Extended Bose–Hubbard model on the stacked triangular lattice at fixed chemical potential: moment bootstrap

Each site of the infinite stacked triangular lattice (triangular layers directly above one another) holds any number of bosons, n = b†b. A site has 6 in-plane bonds and 2 interlayer bonds.
H = −Σ_in-plane (b_i†b_j + h.c.) − Σ_interlayer (b_i†b_j + h.c.) + Σ_in-plane n_i n_j + Σ_interlayer n_i n_j + 6 Σ n_i(n_i − 1) − 9 Σ n_i.
Bound e, the lowest energy per site over all particle numbers.

Bounds and proved ranges are rounded outwards (lower ends down, upper ends up). Gaps come from the rounded bounds.

For a first lower bound, dropping (b_i − b_j)†(b_i − b_j) ≥ 0 and n_i n_j ≥ 0 from every bond leaves 6n(n − 1) − 17n on each site. For n = 0, 1, 2, … this convex function starts 0, −17, −22, −15, 4, so e ≥ −22.

Trial states give the upper bounds −8.93 from a mean-field product with ⟨n⟩ = 1.01 and |⟨b⟩| = 0.93; −9.00 from a product of clusters of 4 sites.

The bootstrap works with the moments of a large periodic lattice's ground state, which stays a ground state when averaged over the space group, complex conjugation and the global phase. Let 1 be a neighbour of site 0 across an in-plane bond and 2 be a neighbour across an interlayer bond, and average over the choices. Then
e = −9⟨n⟩ + 6⟨b†²b²⟩ − 6⟨b₀†b₁⟩ − 2⟨b₀†b₂⟩ + 3⟨n₀n₁⟩ + ⟨n₀n₂⟩.
Minimizing this under constraints that the ground state obeys gives a lower bound. For any operators O, the matrix ⟨O†O′⟩ is positive (positivity), and ⟨[H, O]⟩ = 0 (stationarity). As no O can lower the energy, the matrix G(O, O′) = ½⟨O†[H, O′] + O′†[H, O]⟩ is positive too (stability). For example,
G(b, b) = 9⟨n⟩ − 12⟨b†²b²⟩ + 6⟨b₀†b₁⟩ + 2⟨b₀†b₂⟩ − 6⟨n₀n₁⟩ − 2⟨n₀n₂⟩
G(b†, b†) = −9 + 23⟨n⟩ + 12⟨b†²b²⟩ − 6⟨b₀†b₁⟩ − 2⟨b₀†b₂⟩ + 6⟨n₀n₁⟩ + 2⟨n₀n₂⟩
G(n, n) = 6⟨b₀†b₁⟩ + 2⟨b₀†b₂⟩
G(b², b²) = 6⟨b†²b²⟩ − 24⟨b†³b³⟩ + 12⟨b₀†²b₀b₁⟩ + 4⟨b₀†²b₀b₂⟩ − 12⟨b₀†²b₁†b₀²b₁⟩ − 4⟨b₀†²b₂†b₀²b₂⟩
G(b†b², b†b²) = −3⟨b†²b²⟩ − 27⟨b†³b³⟩ − 12⟨b†⁴b⁴⟩ + 12⟨b₀†²b₀b₁⟩ + 4⟨b₀†²b₀b₂⟩ − 6⟨b₀†²b₁†b₀²b₁⟩ − 2⟨b₀†²b₂†b₀²b₂⟩ + 6⟨b₀†³b₀²b₁⟩ + 2⟨b₀†³b₀²b₂⟩ − 6⟨b₀†³b₁†b₀³b₁⟩ − 2⟨b₀†³b₂†b₀³b₂⟩
G(b†², b†²) = −12 + 152⟨n⟩ + 138⟨b†²b²⟩ + 24⟨b†³b³⟩ − 24⟨b₀†b₁⟩ − 8⟨b₀†b₂⟩ + 48⟨n₀n₁⟩ + 16⟨n₀n₂⟩ − 12⟨b₀†²b₀b₁⟩ − 4⟨b₀†²b₀b₂⟩ + 12⟨b₀†²b₁†b₀²b₁⟩ + 4⟨b₀†²b₂†b₀²b₂⟩
G(b, b†b²) = −3⟨b†²b²⟩ − 12⟨b†³b³⟩ + 6⟨b₀†²b₀b₁⟩ + 2⟨b₀†²b₀b₂⟩ − 6⟨b₀†²b₁†b₀²b₁⟩ − 2⟨b₀†²b₂†b₀²b₂⟩

The first rung is positivity for the operators 1, b₀², b₀³, and b, b† and n on site 0 and its 8 neighbours. Later rungs add stationarity and stability, which grow with the moments in use, and these groups of operators with their adjoints (not counting any that the first rung has):
hops (16 operators): b_i†b_j, n_j on bonds at site 0
cubics (82 operators): b_i, n_i b_i, n_i b_j, b_i†b_j² on the hops' bonds
pairs (33 operators): b_i², b_i b_j there
quartics (49 operators): b_i†²b_i², b_i†²b_i b_j, n_i n_j there
integers: ⟨O†(n₀ − m)(n₀ − m − 1)O′⟩ is positive, for m = 0…3 and O of degree 2 or less
Each dual certificate is checked in interval arithmetic. Its residual is controlled by a priori bounds ⟨b†ᵏbᵏ⟩ ≤ 2.5, 3.5, 3.9, 4.3, … for k = 1, 2, …, which follow from G(bᵏ, bᵏ) ≥ 0.

Each row keeps the earlier constraints. Where there was a choice, the first column shows the gap that each candidate would leave, and the best was taken. Gaps to −9.00 are relative to the size of the best trial state's hopping energy, which is 6.99.
gap if added | added | moments | largest matrix | e ≥ | gap | seconds (other candidates excluded)
– | first rung | 15 | 10 | −13.23 | 61% | 0.03
– | stationarity and stability | 50 | 10 | −13.23 | 61% | 0.04
hops 14%, cubics 20%, pairs 61%, quartics 57%, integers 57% | hops | 226 | 26 | −10.00 | 14% | 0.2
cubics 9.3%, pairs 11%, quartics 8.7%, integers 14% | quartics | 512 | 75 | −9.61 | 8.7% | 1
cubics 7.6%, pairs 8.6%, integers 8.4% | cubics | 1603 | 75 | −9.53 | 7.6% | 14
pairs 7.6%, integers 7.6% | pairs | 1604 | 75 | −9.53 | 7.6% | 14
– | integers | 1604 | 75 | −9.53 | 7.6% | 14
The last rung has 55 stationarity equations. Its gap is 11% without stability, 11% without hops, 8.3% without quartics, 8.0% without cubics and still 7.6% without any one of pairs, integers or stationarity.

Some optimal moments of the first and last rungs follow. They are uncertified, and quantities at an optimum use their unrounded values. Extremizing a moment on the last rung, with the energy held below the best trial state's, proves a range for it. A dash marks a first-rung moment that isn't in e, or a range that wasn't calculated.
moment | first rung | last rung | proved range
⟨n⟩ | 1.15 | 1.03 | 0.91 to 1.11
⟨b†²b²⟩ | 0.17 | 0.51 | 0.32 to 0.63
⟨b₀†b₁⟩ | 1.15 | 0.91 | 0.71 to 0.98
⟨b₀†b₂⟩ | 1.150 | 0.913 | –
⟨n₀n₁⟩ | 1.323 | 0.997 | –
⟨b†³b³⟩ | – | 0.126 | –
At the last optimum, G(b, b†b²)² ≤ G(b, b) G(b†b², b†b²) reads 1.30² ≤ 2.48 × 2.86. The bounds leave open whether the density is exactly 1. In all, −9.53 ≤ e ≤ −9.00. Fitted to the last rung's moments, the operator A ≈ b₀ + 0.74n₀b₀ − 0.1 Σ_in-plane b_j − 0.35 Σ_interlayer b_j − 0.0023n₀ Σ_in-plane b_j + 0.033n₀ Σ_interlayer b_j − 0.0017 Σ_in-plane n_j b_j − 0.17 Σ_interlayer n_j b_j has ⟨A†A⟩ = 0.0022 before rounding, against 1.0 for its first term alone, so its square is a nearly tight constraint.

With stationarity, stability, hops, quartics and cubics added, at other chemical potentials:
coefficient of Σ n | e ≥ | trial state's e | ⟨n⟩
−3 | −4.33 | −3.90 | 0.58 to 0.79
−6 | −6.69 | −6.21 | 0.74 to 0.95
−12 | −12.84 | −12.27 | 1.06 to 1.26
−15 | −16.61 | −16.00 | 1.21 to 1.42